Bounds on ground-state correlations in the Hubbard model with exchange on the Kekulé honeycomb lattice at n = 1

Spin-½ electrons move on an infinite two-dimensional lattice with sites A, B, C, D, E and F in each cell. Each cell's bonds, with the far end's cell offset in brackets, are of two types:
  α (in hexagons): A–B, A–F, B–C, C–D, D–E, E–F, with t = 1, J = 0.5
  β (between hexagons): A–D(1,0), B–E(0,1), F–C(1,−1), with t = 0.8, J = 0.32
Each site has three bonds.

  H = Σ_bonds [−t T_ij + J S_i·S_j] + Σ_sites (U/2) q_i²,

with T_ij = Σ_σ (c†_iσ c_jσ + h.c.), q_i = n_i − 1 and S_i the spin at i. Here U = 10. There is n = 1 electron per site, and e is the ground-state energy per site. What can be proved about ⟨q(A00)²⟩ and ⟨T(A00,B00)⟩ and about other local means, in any ground state averaged over the translations and point symmetries of H? Sites are named by position, so B10 is site B of cell (1,0).

Bounds and proved ranges are rounded outwards (lower ends down, upper ends up). Percentages and ratios come from the printed numbers.

Averaging also over spin rotations and the particle–hole symmetry changes none of the means bounded here. The state's expectation values (moments) have the given density, and obey four more kinds of constraint. Minimizing and maximizing a mean over all symmetric moments that do so is a semidefinite program, whose dual certifies the range.

Positivity: ⟨O†O⟩ ≥ 0 for every O on one bond, and for all linear combinations of the following. Operators are taken from windows: those of radius 0 to 2, counted in bonds, around the sites A00 B00 C00 D00 E00 F00 hold 6, 12 and 24 sites. The largest supplies c_i; b_i. That of radius 1 supplies S_i; {n_i, n_i²}; c_i c_i; c†_i c_j; c_i c_j; q_i c_j; S_i c_j; c†_i c_j c_j; S_i S_j; S_i c_l. Here a pair i, j is a bond; l is two bonds from i; b_iσ = (2n_i,−σ − 1)c_iσ. Adjoints and all spin components are included. Positivity is also imposed for all O on the sites A00 B00 C00 E01. These involve 816 moments and give e ≥ −0.6035.

Energy: a ground state lies below every trial state. Uncorrelated sites, filled at random so as to minimize just the on-site terms, have energy 0. A Hartree–Fock state (local spins up to 0.48, hardly any net spin) gives e ≤ −0.4167. Separate strips holding 8/9 of the bonds, in matrix-product states of bond dimension 120, give e ≤ −0.5261. So the moments' energy is held below −0.5261.

Stationarity: ⟨[H, O]⟩ = 0 for every number-conserving O. A search among O of low degree gave six independent equations with no new moments, raising the bound to −0.6034.

Stability: the state is a ground state of H − μN for some chemical potential μ, so ⟨O†[H − μN, O]⟩ ≥ 0. This is imposed for linear combinations of one-site operators from the window of radius 1. Particle–hole symmetry allows μ = 0, so they may add or remove particles. For Hermitian O it is the sum rule ⟨[O, [H, O]]⟩ ≥ 0:
  O = q(A00) gives 2⟨T(A00,B00)⟩ + 0.8⟨T(A00,D10)⟩ ≥ 0;
  O = Sᶻ(A00) gives 0.5⟨T(A00,B00)⟩ − (2/3)⟨S(A00)·S(B00)⟩ + 0.2⟨T(A00,D10)⟩ − (16/75)⟨S(A00)·S(D10)⟩ ≥ 0.

The table has the proved ranges as constraints are added, and then as some are weakened again.
constraints | ⟨q(A00)²⟩ | ⟨T(A00,B00)⟩ | seconds
single bonds and energy | 0.000 to 0.504 | −0.084 to 2.000 | <0.1
positivity and energy | 0.016 to 0.128 | 0.236 to 0.770 | 6
+ stationarity | 0.038 to 0.098 | 0.337 to 0.629 | 5
+ stability | 0.038 to 0.098 | 0.337 to 0.629 | 6
all four, with the mean-field ceiling −0.4167 | 0.030 to 0.133 | 0.215 to 0.691 | 8
no energy ceiling | 0.009 to 0.141 | 0.061 to 0.696 | 7
no energy ceiling and no stability | 0.000 to 1.000 | −0.941 to 0.944 | 4
For ⟨q(A00)²⟩, stationarity narrows the range by 46%. With no ceiling it is 2.2 times as wide, and there stability cuts 87% of the range. For ⟨T(A00,B00)⟩, stationarity narrows the range by 45%. With no ceiling it is 2.2 times as wide, and there stability cuts 66% of the range.

With all constraints, and P_ij = c†_i↑ c†_i↓ c_j↓ c_j↑ + h.c., the proved ranges are these, beside uncertified values.
mean | bonds apart | proved range | best trial state | mean field
⟨q(A00)²⟩ | 0 | 0.038 to 0.098 | 0.050 | 0.047
⟨T(A00,B00)⟩ | 1 | 0.337 to 0.629 | 0.495 | 0.377
⟨T(A00,D10)⟩ | 1 | 0.095 to 0.593 | 0.148 | 0.296
⟨S(A00)·S(B00)⟩ | 1 | −0.443 to −0.223 | −0.419 | −0.240
⟨S(A00)·S(D10)⟩ | 1 | −0.570 to 0.078 | −0.092 | −0.235
⟨S(A00)·S(C00)⟩ | 2 | −0.120 to 0.232 | 0.182 | 0.226
⟨S(A00)·S(E01)⟩ | 2 | −0.179 to 0.232 | 0.054 | 0.226
⟨q(A00) q(B00)⟩ | 1 | −0.042 to −0.004 | −0.022 | −0.018
⟨q(A00) q(D10)⟩ | 1 | −0.039 to 0.013 | −0.005 | −0.011
⟨q(A00) q(C00)⟩ | 2 | −0.024 to 0.030 | −0.001 | −0.0002
⟨q(A00) q(E01)⟩ | 2 | −0.040 to 0.038 | −0.0002 | −0.00009
⟨P(A00,B00)⟩ | 1 | 0.007 to 0.037 | 0.022 | 0.018
⟨P(A00,D10)⟩ | 1 | −0.011 to 0.036 | 0.005 | 0.011

The sign of the spin correlation is antiferromagnetic for ⟨S(A00)·S(B00)⟩, and left open for ⟨S(A00)·S(D10)⟩, ⟨S(A00)·S(C00)⟩ and ⟨S(A00)·S(E01)⟩. The ranges exclude none of the mean-field values. The energy itself is known to 15% of the 0.5261 gained over the uncorrelated sites: −0.6034 ≤ e ≤ −0.5261.